The magnetization curve of the spin-½ Ising–Heisenberg J₁–J₂ chain

Each site n ∈ ℤ has a spin Sₙ of length ½ (ħ = 1), and

H = H₀ − h Sᶻ_total, with H₀ = Σₙ [−Sₙ·Sₙ₊₁ + 2 SᶻₙSᶻₙ₊₂].

Bound M, the ground state's Sᶻ per site, for h ≥ 0.

Bounds on energies, M and h are rounded outwards (lower ones down, upper ones up). Widths come from the printed bounds.

Let e(h) be the ground-state energy per site. At h = 1, the translates of

K = −0.25 S₁·S₂ − 0.25 S₂·S₃ − 0.25 S₃·S₄ − 0.25 S₄·S₅ + 0.6 Sᶻ₁Sᶻ₃ + 0.8 Sᶻ₂Sᶻ₄ + 0.6 Sᶻ₃Sᶻ₅ − 0.15 Sᶻ₁ − 0.2 Sᶻ₂ − 0.3 Sᶻ₃ − 0.2 Sᶻ₄ − 0.15 Sᶻ₅

add up to H. The lowest sectors of K begin at −0.543 for total Sᶻ = −½ (10 states), −0.564 for ½ (10), −0.468 for 3/2 (5) and −0.25 for 5/2 (1). So e(1) ≥ −0.564.

Below, L ≤ e comes in the same way from clusters of up to eleven spins, with optimized weights. These are separate certificates, which are not printed, and L(1) = −0.5291 improves on the bound from K. A matrix-product state with ⟨H₀⟩ ≤ ε and magnetization m (both rounded safely) gives e ≤ U = ε − hm, rounded up. Reversing all spins shows that M ≥ 0 for h > 0. A ground state at h is a trial state at h′, so (h′ − h)M ≤ U(h) − L(h′), and the best h′ on each side gives the last column. A cluster certificate proves M = 0.5 for h > 2.001.

h | ε | m | U | L | proved M
0 | −0.52672 | 0 | −0.52672 | −0.52747 | within ±0.0020
0.2 | −0.52672 | 0 | −0.52672 | −0.52751 | 0 to 0.0027
0.4 | −0.52672 | 0 | −0.52672 | −0.52764 | 0 to 0.0040
0.6 | −0.5267 | 0 | −0.5267 | −0.5279 | 0 to 0.0060
0.8 | −0.5267 | 0 | −0.5267 | −0.5283 | 0 to 0.012
1 | −0.5267 | 0 | −0.5267 | −0.5291 | 0 to 0.039
1.2 | −0.4705 | 0.0494 | −0.5297 | −0.5344 | 0.003 to 0.15
1.4 | −0.2676 | 0.2054 | −0.5551 | −0.5595 | 0.10 to 0.28
1.6 | −0.1316 | 0.2966 | −0.6061 | −0.6102 | 0.23 to 0.34
1.8 | −0.0384 | 0.3514 | −0.6709 | −0.6737 | 0.303 to 0.396
2 | 0.25 | 0.49999 | −0.74998 | −0.75001 | 0.38 to 0.5
2.2 | 0.25 | 0.5 | −0.85 | −0.85 | 0.5

The trial energy −0.52672 exceeds L(1) by at most 0.00238, so M ≤ 0.00238/(1 − h) below 1. For 0 < h ≤ 0.75, this keeps M within 0 to 0.0096. The trial state at h = 0 has, averaged over n, ⟨Sₙ·Sₙ₊₁⟩ = 0.052 and ⟨SᶻₙSᶻₙ₊₂⟩ = −0.237.

At h = 0.6, the rows 0 and 1 give (−0.52747 + 0.5267)/0.6 ≤ M ≤ (−0.5267 + 0.5291)/0.4. That interval depends on the cluster as follows. The row S₁…S₅ beats the −0.564 of K on the same cluster, because K has simple weights in place of the optimal ones.

cluster | L(0) | L(1) | M(0.6) | width, as a part of saturation | time
S₁S₂S₃ | −0.594 | −0.614 | 0 to 0.22 | 44% | 0.04 s
S₁…S₄ | −0.594 | −0.594 | 0 to 0.17 | 34% | 0.04 s
S₁…S₅ | −0.548 | −0.556 | 0 to 0.074 | 15% | 0.1 s
S₁…S₆ | −0.5358 | −0.543 | 0 to 0.041 | 8.2% | 0.1 s
S₁…S₇ | −0.5312 | −0.5357 | 0 to 0.023 | 4.6% | 0.2 s
S₁…S₈ | −0.5309 | −0.5335 | 0 to 0.017 | 3.4% | 0.9 s
S₁…S₉ | −0.5289 | −0.5314 | 0 to 0.012 | 2.4% | 2 s
S₁…S₁₀ | −0.528 | −0.53 | 0 to 0.0083 | 1.7% | 4 s
up to 11 spins | −0.52747 | −0.5291 | 0 to 0.0060 | 1.2% | 8 s

The rounded table can't prove an exactly flat plateau, but it limits how wide one can be. A state of magnetization M has ⟨H₀⟩ ≥ L + hM for every row of the first table. To be a ground state it must lie at or below every trial energy, which is possible only between the fields listed here for chosen values of M.

M | ⟨H₀⟩ ≥ | lowest h | highest h
0 | −0.52747 | 0 | (−0.4705 + 0.52747)/0.0494 ≤ 1.16
1/6 | −0.32617 | (−0.32617 + 0.4705)/(1/6 − 0.0494) ≥ 1.23 | (−0.1316 + 0.32617)/(0.2966 − 1/6) ≤ 1.50
1/4 | −0.2095 | (−0.2095 + 0.2676)/(0.25 − 0.2054) ≥ 1.30 | (−0.1316 + 0.2095)/(0.2966 − 0.25) ≤ 1.68